Three proposed lower bounds for three attracting masses, 3, 7 and 7

In the 3D continuum (ħ = 1), three particles with masses 3, 7 and 7 have
H = p₁²/6 + p₂²/14 + p₃²/14 − 2/r₁₂ − 3/r₁₃ − 5/r₂₃.
E is the bottom of the spectrum at zero total momentum, with no exchange symmetry imposed.
Test these claims.
(a) Replace each −g/r by its tangent in r², −3g/(2d) + gr²/(2d³), with g/d³ = 20mᵢmⱼ. All six modes then have frequency √340, so E ≥ 3√340 − 1.5·(1680^(1/3) + 3780^(1/3) + 24500^(1/3)).
(b) The local energy of exp(−4.2r₁₂ − 6.3r₁₃ − 35r₂₃/2) is −57.4 − 8.82·cos θ₁ − (21/2)·cos θ₂ − (63/4)·cos θ₃, with θᵢ the angle at i. A triangle's cosines sum to at most 3/2, at 60°, so E ≥ −57.4 − (8.82 + 21/2 + 63/4)/2.
(c) E is concave in the inverse masses and couplings, so they may be replaced by their means, 13/63 and 10/3. Hall and Post's bound then gives E ≥ −(9/8)·(10/3)²/(13/63).

Final and intermediate bounds are rounded outwards (lower ones down, upper ones up) unless marked otherwise, with their coefficients rounded in the safe direction. The gap comes from the printed bounds.

1. A trial state. Any state's mean energy bounds E from above. Put r₁₂ = x + y, r₁₃ = x + z, r₂₃ = y + z, with volume r₁₂r₁₃r₂₃ dx dy dz. For the weight exp(−αx − βy − γz), let Π = αβγ. In units of 1/Π³, the overlap (the integral of 1) is 2(α + β + γ)(αβ + αγ + βγ) − 4Π, and the integral of 1/r₁₂ is 2α²β² + (α + β + γ)Π. By parts, ψ = e^(−F) has ⟨p²⟩ = ⟨∇²F⟩/2. Take ψ = exp(−r₁₂/2 − r₁₃/2 − 3r₂₃/2).
ψ² has (α, β, γ) = (2, 4, 4), Π = 32 and overlap 2·10·32 − 4·32 = 512. 1/r₁₂ gives 2·8² + 320 = 448, 1/r₁₃ gives 2·8² + 320 = 448 and 1/r₂₃ gives 2·16² + 320 = 832.
Then p₁² gives (1/2)·448 + (1/2)·448 = 448, p₂² gives (1/2)·448 + (3/2)·832 = 1472 and p₃² gives (1/2)·448 + (3/2)·832 = 1472. The kinetic energy is (1/6)·448 + (1/14)·1472 + (1/14)·1472 = 5984/21 and the net attraction is 2·448 + 3·448 + 5·832 = 6400.
Multiplying the exponents by λ gives ⟨H⟩ ≤ 0.55655λ² − 12.5λ. At λ ≈ 11.23, E ≤ −12.5²/(4·0.55655) ≤ −70.18.

2. A bound that holds. Each of these momenta is conjugate to its pair's separation, and is squared using p₁ + p₂ + p₃ = 0:
k₁₂ = 0.8p₁ − p₂/5, k₁₂² = 0.8p₁² + p₂²/5 − 0.16p₃²
k₁₃ = 5p₁/6 − p₃/6, k₁₃² = 5p₁²/6 − 5p₂²/36 + p₃²/6
k₂₃ = 0.53p₂ − 0.47p₃, k₂₃² = −0.2491p₁² + 0.53p₂² + 0.47p₃²
The kinetic energy is at least 0.099k₁₂² + 0.145k₁₃² + 0.134k₂₃², term by term:
p₁²: 0.8·0.099 + (5/6)·0.145 − 0.2491·0.134 ≤ 1/6
p₂²: 0.2·0.099 − (5/36)·0.145 + 0.53·0.134 ≤ 1/14
p₃²: −0.16·0.099 + (1/6)·0.145 + 0.47·0.134 ≤ 1/14
As ak² − g/r ≥ −g²/(4a), E ≥ −(4/0.099 + 9/0.145 + 25/0.134)/4 ≥ −72.27.

3. The claims.
(a) comes to −29.45 (rounded down), and is false: the trial state lies at least 40.73 below it. −1/r is concave in r², so its tangents lie above it, and the number is an upper bound.
(b) comes to −74.93 (rounded up). That's true, as E ≥ −72.27, but the argument fails. With unequal weights the equilateral triangle isn't the worst: the cosine terms reach ((63/4)·(21/2)/8.82 + (63/4)·8.82/(21/2) + (21/2)·8.82/(63/4))/2 = 18.93, not 17.54.
(c) comes to −60.58 (rounded down), and is false: the trial state lies at least 9.6 below it. Concavity runs the other way: the symmetric system is the mean of the six relabellings of this one, so its energy is at least E.

Result: −72.27 ≤ E ≤ −70.18. The gap is 3.0% of the trial state's total binding, 70.18.